Is the CCSD density matrix that of any state? The H₇⁻ star at 1.6 Å, (8e, 7o)

The 7 protons are one at the centre (last) and 6 equally spaced on a circle of radius 1.6 Å about it. H is the Coulomb Hamiltonian of 8 electrons in all 7 orbitals of STO-6G, taken as natural orbitals of the lowest ¹Ag. This finite model is defined by its integrals in double precision, and its lower bounds say nothing about the continuum.

Orbitals (D2h labels; main atomic weights):
1 (ag): σ; H2/H3/H5/H6 1s 39%, H7 1s 34%
2 (b₁u): σ; H1/H4 1s 71%, H2/H3/H5/H6 1s 29%
3 (b₂u): σ
4 (ag): σ*; H2/H3/H5/H6 1s 60%, H1/H4 1s 25%
5 (b₃g): σ*
6 (ag): σ*; H7 1s 52%, H1/H4 1s 48%
7 (b₁u): σ*; H2/H3/H5/H6 1s 71%, H1/H4 1s 29%

The determinant Φ with occupations |2222000⟩ lies at −2.8905 hartree. E is H's lowest singlet eigenvalue, in millihartree (mEh) from there, and −E will be called the correlation energy. Which positivity conditions do the CCSD moments break, and does that take the CCSD energy below E?

Energy bounds are rounded outwards (lower ones down, upper ones up), and the Hartree–Fock, MP2, CCSD and CCSD(T) energies towards E. The bounds' gaps, and the percentages that follow, come from the printed numbers.

⟨H⟩ is linear in the one- and two-electron density matrices (the moments), so its minimum under conditions that every state obeys is a lower bound, here certified in interval arithmetic. The minimizing moments are called the optimum. With annihilators a, occupations n = a†a and their total N, ⟨B†B⟩ ≥ 0 for any linear combination B of monomials aa (D), a†a† (Q) or a†a (G). For aaa (T1) or a†aa (T2), the three-electron terms cancel in ⟨B†B + BB†⟩ ≥ 0. The moments are spin-invariant, and obey the sum rules ⟨X(N − 8)⟩ = ⟨XS_z⟩ = 0 for X = 1 or a†a.

Full CI (139 ¹Ag functions) gives a state Ψ with the leading weights |2222000⟩ 0.461, |2220200⟩ 0.202, |2211101⟩ 0.093, |2220020⟩ 0.051, |1221020⟩ 0.032, |2121011⟩ 0.028. Another singlet has practically the same energy, so an optimum may resemble a mixture of states more than Ψ. Ψ proves E ≤ −316.36 and is numerically exact, so a lower bound's gap to that is its own slack. MP2, CCSD (iterated from the CISD amplitudes) and CCSD(T) are floating-point values for the same H, on the restricted Hartree–Fock solution that Φ relaxes to. Its HOMO–LUMO gap is 0.24 hartree. In mEh from Φ, it lies at −12.73, MP2 at −183.52, CCSD at −305.75 and CCSD(T) at −314.73.

The CCSD moments are symmetrized matrix elements between its left (Λ) and right states. They obey the sum rules and give its energy, but since the two states differ, squares need not be positive. Like the optima, they are uncertified. In this selection, n with no arrow counts both spins, and S is an orbital's spin.
rounded mean of | Ψ | CCSD | DQG+T1+T2 | DQG
n₁ | 1.896 | 1.891 | 1.892 | 1.897
n₂ | 1.888 | 1.921 | 1.809 | 1.793
n₃ | 1.800 | 1.803 | 1.813 | 1.797
n₄ | 1.205 | 1.364 | 0.760 | 0.778
n₅ | 0.654 | 0.512 | 0.832 | 0.868
n₆ | 0.312 | 0.276 | 0.617 | 0.609
n₇ | 0.245 | 0.234 | 0.278 | 0.259
a†₅↑a†₅↓a₄↓a₄↑ | −0.336 | −0.306 | −0.176 | −0.200
a†₆↑a†₆↓a₄↓a₄↑ | −0.166 | −0.175 | −0.085 | −0.099
a†₇↑a†₇↓a₃↓a₃↑ | −0.141 | −0.142 | −0.099 | −0.161
S₅·S₇ | −0.068 | −0.090 | −0.033 | −0.035
S₃·S₄ | −0.064 | −0.083 | −0.035 | −0.049

An eigenvalue is the least value of a condition's mean square over B with coefficients of norm 1. For the CCSD moments:
condition | eigenvalue | its operator B
D | −0.0088 | 0.84 a₇↓a₇↑ − 0.45 a₅↓a₅↑ − 0.20 a₄↓a₄↑ − 0.12 a₆↓a₆↑ + 0.10 a₃↓a₃↑ + …
Q | −0.0098 | 0.75 a†₃↑a†₃↓ + 0.43 a†₂↑a†₂↓ + 0.29 a†₁↑a†₁↓ − 0.25 a†₄↑a†₄↓ + 0.16 a†₇↑a†₇↓ + …
G | −0.0064 | 0.66 a†₃↑a₇↑ + 0.66 a†₃↓a₇↓ + 0.23 a†₄↑a₅↑ + 0.23 a†₄↓a₅↓ + …
T1 | −0.012 | 0.69 a₅↓a₅↑a₃↑ − 0.45 a₇↓a₇↑a₃↑ + 0.40 a₄↓a₄↑a₃↑ − 0.20 a₆↑a₄↓a₃↑ + 0.20 a₆↓a₄↑a₃↑ + …
T2 | −0.036 | 0.39 a†₄↓a₅↓a₅↑ − 0.36 n₅↓a₄↑ − 0.34 n₅↑a₄↑ − 0.28 n₇↑a₄↑ − 0.26 n₆↓a₄↑ + …

CCSD violates D, for example on orbitals 5, 6 [σ*]. For B = a₆↑a₅↑, B†B = n₅↑n₆↑ has the mean 0.0304 in Ψ, but −0.0006 in CCSD.

CCSD violates Q, for example on orbitals 3 [σ] and 5, 7 [σ*]. Take B₁ = a†₇↑a†₇↓, B₂ = a†₅↑a†₅↓ and B₃ = a†₃↑a†₃↓.
rounded mean of | Ψ | CCSD
B₁†B₁ = (1−n₇↑)(1−n₇↓) = 1 − n₇↑ − n₇↓ + n₇↑n₇↓ | 0.798 | 0.797
B₂†B₂ = (1−n₅↑)(1−n₅↓) = 1 − n₅↑ − n₅↓ + n₅↑n₅↓ | 0.612 | 0.679
B₃†B₃ = (1−n₃↑)(1−n₃↓) = 1 − n₃↑ − n₃↓ + n₃↑n₃↓ | 0.039 | 0.034
B₁†B₂ = a₇↓a₇↑a†₅↑a†₅↓ = a†₅↑a†₅↓a₇↓a₇↑ | 0.017 | 0.057
B₁†B₃ = a₇↓a₇↑a†₃↑a†₃↓ = a†₃↑a†₃↓a₇↓a₇↑ | −0.141 | −0.142
B₂†B₃ = a₅↓a₅↑a†₃↑a†₃↓ = a†₃↑a†₃↓a₅↓a₅↑ | −0.075 | −0.106
For B = B₁ + B₂ + 6B₃, the last column gives ⟨B†B⟩ = 0.797 + 0.679 + 36×0.034 + 2×0.057 − 12×0.142 − 12×0.106 = −0.162, against 0.256 in Ψ.

CCSD violates G, for example on orbitals 3 [σ] and 4, 5, 7 [σ*]. Take B₁ = a†₇↓a₃↓, B₂ = a†₄↑a₅↑ and B₃ = a†₃↑a₇↑.
rounded mean of | Ψ | CCSD
B₁†B₁ = n₃↓(1−n₇↓) = n₃↓ − n₃↓n₇↓ | 0.8312 | 0.8282
B₂†B₂ = (1−n₄↑)n₅↑ = n₅↑ − n₄↑n₅↑ | 0.2732 | 0.1881
B₃†B₃ = (1−n₃↑)n₇↑ = n₇↑ − n₃↑n₇↑ | 0.0537 | 0.0440
B₁†B₂ = a†₃↓a₇↓a†₄↑a₅↑ = −a†₃↓a†₄↑a₇↓a₅↑ | 0.1006 | 0.1241
B₁†B₃ = a†₃↓a₇↓a†₃↑a₇↑ = a†₃↑a†₃↓a₇↓a₇↑ | −0.1410 | −0.1420
B₂†B₃ = a†₅↑a₄↑a†₃↑a₇↑ = −a†₃↑a†₅↑a₇↑a₄↑ | −0.0700 | −0.0846
For B = B₁ + 3B₂ + 8B₃, the last column gives ⟨B†B⟩ = 0.8282 + 9×0.1881 + 64×0.0440 + 6×0.1241 − 16×0.1420 − 48×0.0846 = −0.2511, against 1.7144 in Ψ.

CCSD violates T1, for example on orbitals 3 [σ] and 4, 5, 6, 7 [σ*]. Take B₁ = a₄↓a₄↑a₃↑, B₂ = a₆↓a₆↑a₃↑, B₃ = a₅↓a₅↑a₃↑ and B₄ = a₇↓a₇↑a₃↑ (braces are anticommutators).
rounded mean of | Ψ | CCSD
{B₁†, B₁} = n₃↑n₄↑n₄↓ + (1−n₃↑)(1−n₄↑)(1−n₄↓) = 1 − n₃↑ − n₄↑ − n₄↓ + n₃↑n₄↑ + n₃↑n₄↓ + n₄↑n₄↓ | 0.5068 | 0.5320
{B₂†, B₂} = n₃↑n₆↑n₆↓ + (1−n₃↑)(1−n₆↑)(1−n₆↓) | 0.1964 | 0.2106
{B₃†, B₃} = n₃↑n₅↑n₅↓ + (1−n₃↑)(1−n₅↑)(1−n₅↓) | 0.2551 | 0.1940
{B₄†, B₄} = n₃↑n₇↑n₇↓ + (1−n₃↑)(1−n₇↑)(1−n₇↓) | 0.0231 | 0.0311
{B₁†, B₂} = [n₃↑ + (1−n₃↑)]a†₄↑a†₄↓a₆↓a₆↑ = a†₄↑a†₄↓a₆↓a₆↑ | −0.1662 | −0.1747
{B₁†, B₃} = [n₃↑ + (1−n₃↑)]a†₄↑a†₄↓a₅↓a₅↑ = a†₄↑a†₄↓a₅↓a₅↑ | −0.3359 | −0.3065
{B₁†, B₄} = [n₃↑ + (1−n₃↑)]a†₄↑a†₄↓a₇↓a₇↑ = a†₄↑a†₄↓a₇↓a₇↑ | −0.0159 | −0.0635
{B₂†, B₃} = [n₃↑ + (1−n₃↑)]a†₆↑a†₆↓a₅↓a₅↑ = a†₆↑a†₆↓a₅↓a₅↑ | 0.0818 | 0.0639
{B₂†, B₄} = [n₃↑ + (1−n₃↑)]a†₆↑a†₆↓a₇↓a₇↑ = a†₆↑a†₆↓a₇↓a₇↑ | 0.0044 | 0.0177
{B₃†, B₄} = [n₃↑ + (1−n₃↑)]a†₅↑a†₅↓a₇↓a₇↑ = a†₅↑a†₅↓a₇↓a₇↑ | 0.0168 | 0.0570
For B = 2B₁ + B₂ + 4B₃ − 3B₄, the last column gives ⟨B†B + BB†⟩ = 4×0.5320 + 0.2106 + 16×0.1940 + 9×0.0311 − 4×0.1747 − 16×0.3065 + 12×0.0635 + 8×0.0639 − 6×0.0177 − 24×0.0570 = −0.0813, against 0.8895 in Ψ.

CCSD violates T2, for example on orbitals 1 [σ] and 4, 5, 6, 7 [σ*]. Take B₁ = a†₄↓a₇↑a₄↑, B₂ = a†₁↓a₇↑a₁↑, B₃ = a†₅↓a₇↑a₅↑ and B₄ = a†₆↓a₇↑a₆↑.
rounded mean of | Ψ | CCSD
{B₁†, B₁} = n₄↑(1−n₄↓)n₇↑ + (1−n₄↑)n₄↓(1−n₇↑) = n₄↓ − n₄↑n₄↓ + n₄↑n₇↑ − n₄↓n₇↑ | 0.0631 | 0.0894
{B₂†, B₂} = n₁↑(1−n₁↓)n₇↑ + (1−n₁↑)n₁↓(1−n₇↑) | 0.0337 | 0.0382
{B₃†, B₃} = n₅↑(1−n₅↓)n₇↑ + (1−n₅↑)n₅↓(1−n₇↑) | 0.0157 | 0.0047
{B₄†, B₄} = n₆↑(1−n₆↓)n₇↑ + (1−n₆↑)n₆↓(1−n₇↑) | 0.0117 | 0.0036
{B₁†, B₂} = [n₇↑ + (1−n₇↑)]a†₁↓a†₄↑a₄↓a₁↑ = a†₁↓a†₄↑a₄↓a₁↑ | −0.0237 | −0.0329
{B₁†, B₃} = [n₇↑ + (1−n₇↑)]a†₄↑a†₅↓a₅↑a₄↓ = a†₄↑a†₅↓a₅↑a₄↓ | 0.0133 | 0.0104
{B₁†, B₄} = [n₇↑ + (1−n₇↑)]a†₄↑a†₆↓a₆↑a₄↓ = a†₄↑a†₆↓a₆↑a₄↓ | 0.0016 | 0.0059
{B₂†, B₃} = [n₇↑ + (1−n₇↑)]a†₁↑a†₅↓a₅↑a₁↓ = a†₁↑a†₅↓a₅↑a₁↓ | 0.0003 | 0.0007
{B₂†, B₄} = [n₇↑ + (1−n₇↑)]a†₁↑a†₆↓a₆↑a₁↓ = a†₁↑a†₆↓a₆↑a₁↓ | 0.0006 | 0.0019
{B₃†, B₄} = [n₇↑ + (1−n₇↑)]a†₅↑a†₆↓a₆↑a₅↓ = a†₅↑a†₆↓a₆↑a₅↓ | −0.0046 | −0.0023
For B = B₁ + B₂ − 3B₃ − 3B₄, the last column gives ⟨B†B + BB†⟩ = 0.0894 + 0.0382 + 9×0.0047 + 9×0.0036 − 2×0.0329 − 6×0.0104 − 6×0.0059 − 6×0.0007 − 6×0.0019 − 18×0.0023 = −0.0183, against 0.1184 in Ψ.

The lower bounds L are:
conditions | L | gap over −E | seconds
DQ | −886.82 | 180% | 0.04
DQG | −397.09 | 26% | 0.1
DQG+T1 | −358.59 | 13% | 0.1
DQG+T1+T2 | −337.17 | 6.6% | 0.6
Each comes with an identity ⟨H⟩ − L = a sum of squares, which holds for any moments that obey the sum rules. Split by condition, the certificates found give, in mEh:
certificate | moments | D | Q | G | T1 | T2 | rounding | ⟨H⟩ − L
DQ | Ψ | 128.01 | 442.45 | – | – | – | 0.00 | 570.46
DQ | CCSD | 127.75 | 453.32 | – | – | – | 0.00 | 581.07
DQG | Ψ | 10.93 | 29.54 | 40.26 | – | – | 0.00 | 80.73
DQG | CCSD | 11.58 | 34.83 | 44.93 | – | – | 0.00 | 91.34
DQG+T1 | Ψ | 0.00 | 6.47 | 10.10 | 25.66 | – | 0.00 | 42.23
DQG+T1 | CCSD | 0.00 | 11.57 | 10.87 | 30.41 | – | −0.01 | 52.84
DQG+T1+T2 | Ψ | 0.22 | 1.88 | 1.76 | 6.08 | 10.86 | 0.01 | 20.81
DQG+T1+T2 | CCSD | 0.26 | 7.34 | 2.00 | 8.71 | 13.12 | −0.01 | 31.42

CCSD is at least 10.61 mEh above E (about 3.4% of −E), although no state has its moments. CCSD(T) is at least 1.63 mEh above E (about 0.52% of −E). MP2 is at least 132.84 mEh above E (about 42% of −E).